The mixture A₆B₂ in a one-dimensional trap, with contact forces

Six bosons A of mass 1 and two bosons B of mass 2 move in ℝ, each with p²/2m + ½mx² (ħ = ω = 1). A pair at distance r has V = 0 for AA, V = 0.25δ(r) for AB and V = 0 for BB. E is the ground-state energy.

Bounds, including those on the pairs' levels, are rounded outwards (lower ones down, upper ones up); a tiny safety margin can shift even round values. The gap and its percentage come from the printed numbers.

The total mass is 6 + 4 = 10. Post's identity makes H − 1/2 a sum of pair terms ½wp² + ½kr² + V, with k = mm′/10 and w = (m + m′)²/(10mm′). For gδ(r) the lowest level is η√(wk), where 2Γ(¾ − η/2)/Γ(¼ − η/2) = −γ and γ = g/(w³k)^¼.
pair | number | k | w | √(wk) | γ | η | level ≥
AA | 15 | 1/10 | 2/5 | 0.2000 | 0 | 0.5000 | 0.0999
AB | 12 | 1/5 | 9/20 | 0.3000 | 0.6804 | 0.7979 | 0.2393
BB | 1 | 2/5 | 2/5 | 0.4000 | 0 | 0.5000 | 0.1999
So E ≥ 0.5 + 15 × 0.0999 + 12 × 0.2393 + 0.1999 = 5.0700.

The internal kinetic energy of A₆ and B₂ can be reshared, since any normalized mix of pᵢ − P/N, pⱼ − P′/N′ and two species' relative momentum is conjugate to r, with P and P′ their total momenta. A share s from N bosons of total mass M gives like pairs w = 4s/M, and n unlike pairs √w = Σ√(s(N − 1)²/Mn) + √((M + M′)²/10MM′n). A gives 0.64 (was 3/5) to AA and 0.36 (was 2/5) to AB; B gives 0.56 (was 3/5) to AB and 0.44 (was 2/5) to BB (10 ms to optimize).
pair | w, rounded down | √(wk) | γ | η | level ≥
AA | 0.64 × 2/3 ≥ 0.42666 | 0.20656 | 0 | 0.50000 | 0.1032
AB | [√(0.36 × 25/72) + √(0.56 × 1/48) + √(5/144)]² ≥ 0.41978 | 0.28975 | 0.71683 | 0.80991 | 0.2346
BB | 0.44 × 1 ≥ 0.44000 | 0.4195 | 0 | 0.5000 | 0.2097
Now E ≥ 0.5 + 15 × 0.1032 + 12 × 0.2346 + 0.2097 = 5.0729.

From above take exp(−½Σar²), with a = 0.1 for AA, 0.13 for AB and 0.42 for BB. A pair has ⟨r²⟩ = (1/2)R and ⟨δ⟩ = 1/√(πR), where R is its resistance in a network of conductances a. Modes within A have stiffness 6 × 0.1 + 2 × 0.13 = 0.86 and within B have stiffness 6 × 0.13 + 2 × 0.42 = 1.62. Energies are rounded up.
pair | R | (1/4)a(1/m + 1/m′) | (1/4)kR | ⟨V⟩ | all such pairs
AA | 2/0.86 ≈ 2.3256 | 0.05000 | 0.05814 | 0 | 1.62210
AB | (5/6)/0.86 + (1/2)/1.62 + 1/1.560 ≈ 1.9187 | 0.04875 | 0.09594 | 0.10183 | 2.95824
BB | 2/1.62 ≈ 1.2346 | 0.10500 | 0.12346 | 0 | 0.22846
With the centre of mass, E ≤ 5.3088.

So 5.0729 ≤ E ≤ 5.3088. The gap 0.2359 is 19% of the trial state's Σ|⟨V⟩| = 1.22, and resharing gained little. Gaussians of the unrounded widths overshoot the reshared levels by totals of 0.0121 for AA, 0.2144 for AB and 0.0029 for BB, leaving 0.0065 for the trial state's extra kinetic energy and rounding.

Changing only AB gives:
V for AB | A's share to AB | Post | reshared | upper
−0.25δ(r) | 0.64 | 2.182 | 2.332 | 2.533
0.125δ(r) | 0.35 | 4.604 | 4.608 | 4.673
0.5δ(r) | 0.44 | 5.713 | 5.719 | 6.483